A rational local energy for a well with exponential walls

(a) A particle on the line has H = −d²/dx² + V with V = 4e^(−2x) + e^x (ħ²/2m = 1). E₀ is its lowest energy. Bound E₀ by Barta's inequality, with a polynomial factor in the positive function, and by a trial state.
(b) As in (a), with V = 4e^(−2x) + 4e^x.

Bounds are rounded outwards (lower ones down, upper ones up). Gaps and percentages come from the rounded numbers as printed.

(a) Put y = e^(−x) > 0, so that y′ = −y and V = 4y² + 1/y.

If ψ > 0 and U = Hψ/ψ, the energy of any gψ is ∫ψ²(g′² + Ug²), so E₀ ≥ inf U.

Take ψ = φ = y e^(−2y). Then
  ψ′/φ = 2y − 1
  ψ″/φ = 4y² − 6y + 1
  U = 6y − 1 + 1/y
  y(U − 31/8) = 6y² − 39y/8 + 1 = 6(y − 13/32)² + 5/512 ≥ 0
so E₀ ≥ 31/8 > 3.87.

Take ψ = (1 − y + 2y²/5)φ with φ = y^(7/5) e^(−2y). It is positive, as 2y²/5 − y + 1 = (2/5)(y − 5/4)² + 3/8. Then
  ψ′/φ = 4y³/5 − 84y²/25 + 22y/5 − 7/5
  ψ″/φ = 8y⁴/5 − 256y³/25 + 2528y²/125 − 334y/25 + 49/25
  U = (156y³/25 − 2028y²/125 + 344y/25 − 74/25 + 1/y)/(1 − y + 2y²/5)
  y(2y² − 5y + 5)(U − 21/5) = 156y⁴/5 − 2238y³/25 + 449y²/5 − 179y/5 + 5 = (156/5)(y² − 373y/260 + 2/5)² + 4073y²/6500 + y/125 + 1/125 ≥ 0
so E₀ ≥ 21/5 = 4.2.

Upper bound. The mean energy of any trial state is at least E₀. Take ψ = φ = y² e^(−4y), so that ψ′/φ = 4y − 2. Averaging over the normalized φ², ⟨yⁿ⁺¹⟩/⟨yⁿ⟩ = (n + 4)/8, so ⟨1/y⟩ = 8/3, ⟨y⟩ = 1/2 and ⟨y²⟩ = 5/16. Then
  kinetic = ⟨16y² − 16y + 4⟩ = 5 − 8 + 4 = 1
  potential = ⟨4y² + 1/y⟩ = 5/4 + 8/3 = 47/12
and E₀ ≤ 1 + 47/12 = 59/12 < 4.92.

So 4.20 ≤ E₀ ≤ 4.92, a gap of 39% of the zero-point energy (1.84). Numerically (uncertified) E₀ ≈ 4.837. On the same scale the lower bounds 3.87 and 4.20 miss it by 53% and 35%, and the upper by 4.5%.

(b) Put y = e^(−x) > 0, so that y′ = −y and V = 4y² + 4/y.

Take ψ = φ = y^(3/2) e^(−2y). Then
  ψ′/φ = 2y − 3/2
  ψ″/φ = 4y² − 8y + 9/4
  U = 8y − 9/4 + 4/y
  y(U − 9) = 8y² − 45y/4 + 4 = 8(y − 45/64)² + 23/512 ≥ 0
so E₀ ≥ 9.

Take ψ = (1 − 5y/6 + y²/4)φ with φ = y^(13/6) e^(−2y). It is positive, as y²/4 − 5y/6 + 1 = (1/4)(y − 2)² + y/6. Then
  ψ′/φ = y³/2 − 65y²/24 + 167y/36 − 13/6
  ψ″/φ = y⁴ − 8y³ + 329y²/16 − 4109y/216 + 169/36
  U = (14y³/3 − 265y²/16 + 4325y/216 − 289/36 + 4/y)/(1 − 5y/6 + y²/4)
  y(3y² − 10y + 12)(U − 343/36) = 56y⁴ − 682y³/3 + 3020y²/9 − 632y/3 + 48 = (y − 2/3)²[56(y − 229/168)² + 1543/504] + 32/81 ≥ 0
so E₀ ≥ 343/36 > 9.52.

Upper bound. Take ψ = φ = y^(7/2) e^(−9y/2), so that ψ′/φ = 9y/2 − 7/2. Averaging over the normalized φ², ⟨yⁿ⁺¹⟩/⟨yⁿ⟩ = (n + 7)/9, so ⟨1/y⟩ = 3/2, ⟨y⟩ = 7/9 and ⟨y²⟩ = 56/81. Then
  kinetic = ⟨81y²/4 − 63y/2 + 49/4⟩ = 14 − 49/2 + 49/4 = 7/4
  potential = ⟨4y² + 4/y⟩ = 224/81 + 6 = 710/81
and E₀ ≤ 7/4 + 710/81 = 3407/324 < 10.52.

So 9.52 ≤ E₀ ≤ 10.52, a gap of 35% of the zero-point energy (2.86). Numerically (uncertified) E₀ ≈ 10.416. On the same scale the lower bounds 9.00 and 9.52 miss it by 50% and 31%, and the upper by 3.6%.